Handy–Bessis bounds for the potential −1/r − r − 0.1r² + 0.5r³ (five dimensions, ℓ = 2)

A particle in five dimensions has H = p² + V(r), with V = −1/r − r − 0.1r² + 0.5r³ and ħ = 2m = 1. Its angular momentum is ℓ = 2. Bound the lowest level of this sector, E₀.

Bounds, including derived ones, are rounded outwards (lower ones down, upper ones up). Widths and widening factors come from the printed numbers.

The reduced radial function u obeys −u″ + Uu = Eu, with U = 12r⁻² − r⁻¹ − r − 0.1r² + 0.5r³, and vanishes at the origin like r⁴. The lowest state has no node, so μₜ = ∫rᵗ Gu dr, with G = r⁴, are the moments of a positive measure. For a test function Gh, (H − E)Gh = GR with
  R = −h″ − 8r⁻¹h′ + (0.5r³ − 0.1r² − r − r⁻¹ − E)h.
At E = E₀, ∫GRu dr = 0. Taking h = rᵗ gives
  0.5μₜ₊₃ − 0.1μₜ₊₂ − μₜ₊₁ − Eμₜ − μₜ₋₁ − t(t + 7)μₜ₋₂ = 0
With μ₀ = 1, in terms of E, μ₁, μ₋₁ and μ₂,
  μ₃ = 2E + 2μ₁ + 2μ₋₁ + 0.2μ₂
  μ₄ = 2 + 0.4E + 0.4μ₁ + 2Eμ₁ + 16.4μ₋₁ + 2.04μ₂
  μ₅ = 36.4 + 4.08E + 6.08μ₁ + 0.4Eμ₁ + 7.28μ₋₁ + 0.808μ₂ + 2Eμ₂
  μ₆ = (7050 + 1010E + 2500E² + 38760μ₁ + 5050Eμ₁ + 21410μ₋₁ + 2500Eμ₋₁ + 3901μ₂ + 500Eμ₂)/625

Their Hankel matrix must be positive, also when weighted by r⁻¹. For instance,
  μ₁μ₃ − μ₂² = 2Eμ₁ + 2μ₁² + 0.2μ₁μ₂ + 2μ₁μ₋₁ − μ₂² ≥ 0
  μ₂μ₄ − μ₃² = −4E² − 8Eμ₁ + 2μ₂ − 0.4Eμ₂ − 8Eμ₋₁ − 4μ₁² − 0.4μ₁μ₂ + 2Eμ₁μ₂ − 8μ₁μ₋₁ + 2μ₂² + 15.6μ₂μ₋₁ − 4μ₋₁² ≥ 0
Where that fails, some h has R > 0, which the integral above forbids at E₀. At E = 6,
  h = r⁵ − 120r³ + 840r² − 2222r + 2111
  h′ = 5r⁴ − 360r² + 1680r − 2222
  h″ = 20r³ − 720r + 1680
  R = 0.5r⁸ − 0.1r⁷ − 61r⁶ + 426r⁵ − 1076r⁴ + 1097.7r³ − 2909.1r² + 13981r − 25564 + 15665r⁻¹
R is positive for r > 0, with minimum 2.9 at r ≈ 1.98. As h > 0 too, the local energy E + R/h exceeds E, and E₀ > 6 (Barta).
At E = 6.6,
  h = r⁷ + 500r⁶ − 9000r⁵ + 64300r⁴ − 230000r³ + 411000r² − 286900r − 16760
  h′ = 7r⁶ + 3000r⁵ − 45000r⁴ + 257200r³ − 690000r² + 822000r − 286900
  h″ = 42r⁵ + 15000r⁴ − 180000r³ + 771600r² − 1380000r + 822000
  R = 0.5r¹⁰ + 249.9r⁹ − 4551r⁸ + 32543.4r⁷ − 115731r⁶ + 223002r⁵ − 408930r⁴ + 1603010r³ − 5023224r² + 8399300r − 7000484 + 2311960r⁻¹
R is positive for r > 0, with minimum 74 at r ≈ 2.30. Here h changes sign at r ≈ 3.27. Kept only where h < 0, so that hR < 0, the test function is a trial state of energy below E, so E₀ < 6.6.
The table has the best bounds found as more moments are used, each with an exactly checked h. Diagonalization guides the search for E. The interval's width is relative to the first excitation energy in this sector, E₁ − E₀ ≈ 5.20.

moments up to | matrix size | E₀ | width | seconds
r⁴ | 3 | none | — | 0.01
r⁶ | 4 | ≥ 4.5 | — | 0.02
r⁸ | 5 | [6.14, 10.9] | 0.92 | 0.03
r¹⁰ | 6 | [6.26, 6.57] | 0.060 | 0.03
r¹² | 7 | [6.435, 6.495] | 0.012 | 0.04
r¹⁴ | 8 | [6.4673, 6.482] | 0.0028 | 0.04
r¹⁶ | 9 | [6.4673, 6.4705] | 6.2×10⁻⁴ | 0.05
r²⁰ | 11 | [6.469796, 6.469866] | 1.3×10⁻⁵ | 0.08
r²⁴ | 13 | [6.46984042, 6.4698431] | 5.2×10⁻⁷ | 0.1
r²⁸ | 15 | [6.46984087, 6.46984096] | 1.7×10⁻⁸ | 0.2

With moments up to r¹⁰: leaving out the matrix weighted by r⁻¹ widens the interval to [6.26, 6.74], by a factor of 1.5. Any positive factor may multiply both the measure and the test function, which changes the recursion. With moments up to r¹⁰, and factors scaled to the diagonalized state's size:

factor | E₀ | width
exp(−r) | [6.420, 6.59] | 0.033
exp(−2r) | [6.40, 6.514] | 0.022
exp(−6r) | [6.36, 7.1] | 0.14
exp(−0.2r²) | [6.447, 6.490] | 0.0083
exp(−0.6r²) | [6.46942, 6.4713] | 3.6×10⁻⁴
exp(−1.5r²) | [−320.1, 7.3] | 63

With the factor exp(−0.6r²),
  R = −h″ + (2.4r − 8r⁻¹)h′ + (0.5r³ − 1.54r² − r + 10.8 − r⁻¹ − E)h
  0.5μₜ₊₃ − 1.54μₜ₊₂ − μₜ₊₁ + [1.2(2t + 9) − E]μₜ − μₜ₋₁ − t(t + 7)μₜ₋₂ = 0
At E = 6.45,
  h = r⁵ − 8r⁴ + 7r³ + 46r² − 55r + 209
  h′ = 5r⁴ − 32r³ + 21r² + 92r − 55
  h″ = 20r³ − 96r² + 42r + 92
  R = 0.5r⁸ − 5.54r⁷ + 14.82r⁶ + 36.57r⁵ − 217.94r⁴ + 172.05r³ + 499.04r² − 836.25r + 136.15 + 231r⁻¹
R is positive for r > 0, with minimum 0.49 at r ≈ 1.45. Also h > 0, so E₀ > 6.45.
At E = 6.54,
  h = r³ − 3.8r² + 0.5r − 12
  h′ = 3r² − 7.6r + 0.5
  h″ = 6r − 7.6
  R = 0.5r⁶ − 3.44r⁵ + 5.102r⁴ + 8.49r³ − 17.448r² − 10.87r + 16.78 + 8r⁻¹
R is positive for r > 0, with minimum 0.13 at r ≈ 1.71. Here h changes sign at r ≈ 4.33, so E₀ < 6.54.

moments up to | E₀ with this factor | width | seconds
r⁴ | ≤ 94.1 | — | 0.03
r⁶ | [6.14, 6.516] | 0.072 | 0.02
r⁸ | [6.457, 6.483] | 0.0050 | 0.02
r¹⁰ | [6.46942, 6.4713] | 3.6×10⁻⁴ | 0.03
r¹² | [6.46969, 6.469863] | 3.3×10⁻⁵ | 0.04
r¹⁴ | [6.4698400, 6.469854] | 2.7×10⁻⁶ | 0.04
r¹⁶ | [6.4698400, 6.46984102] | 2.0×10⁻⁷ | 0.05

Together, these bounds put E₀ in [6.46984087, 6.46984096]. E₀ is concave in the coefficient of r³ in V, with slope ⟨r³⟩. The same method gives E₀ ≥ 6.2141339 at 0.47 and E₀ ≥ 6.7151169 at 0.53. The chords to E₀ ≤ 6.46984096 at 0.5 put ⟨r³⟩ in [8.17, 8.53], and diagonalization gives 8.34.

Let E* be the lowest level for ℓ = 3. With test functions r⁵ exp(−0.6r²) h,
  R = −h″ + (2.4r − 10r⁻¹)h′ + (0.5r³ − 1.54r² − r + 13.2 − r⁻¹ − E)h
  0.5μₜ₊₃ − 1.54μₜ₊₂ − μₜ₊₁ + [1.2(2t + 11) − E]μₜ − μₜ₋₁ − t(t + 9)μₜ₋₂ = 0
  μ₃ = −26.4 + 2E + 2μ₁ + 2μ₋₁ + 3.08μ₂
  μ₄ = (−49570 + 3850E − 15650μ₁ + 1250Eμ₁ + 16350μ₋₁ + 7179μ₂)/625
  μ₅ = (−3954390 + 358950E − 1111300μ₁ + 96250Eμ₁ + 1321450μ₋₁ + 86533μ₂ + 31250Eμ₂)/15625
At E = 8.748,
  h = r⁵ − 8r⁴ + 10r³ + 28r² − 36.4r + 182
  h′ = 5r⁴ − 32r³ + 30r² + 56r − 36.4
  h″ = 20r³ − 96r² + 60r + 56
  R = 0.5r⁸ − 5.54r⁷ + 16.32r⁶ + 23.052r⁵ − 184.736r⁴ + 173.576r³ + 421.176r² − 819.4128r + 230.664 + 182r⁻¹
R is positive for r > 0, with minimum 0.075 at r ≈ 1.56. Also h > 0, so E* > 8.748.
At E = 8.8,
  h = r³ − 3.5r² + 0.1r − 13
  h′ = 3r² − 7r + 0.1
  h″ = 6r − 7
  R = 0.5r⁶ − 3.29r⁵ + 4.44r⁴ + 8.446r³ − 13.28r² − 18.82r + 19.7 + 12r⁻¹
R is positive for r > 0, with minimum 0.15 at r ≈ 1.85. Here h changes sign at r ≈ 4.21, so E* < 8.8.
Moments up to r¹⁶ put E* in [8.7576549, 8.75765603], and E* − E₀ in [2.28781394, 2.28781516].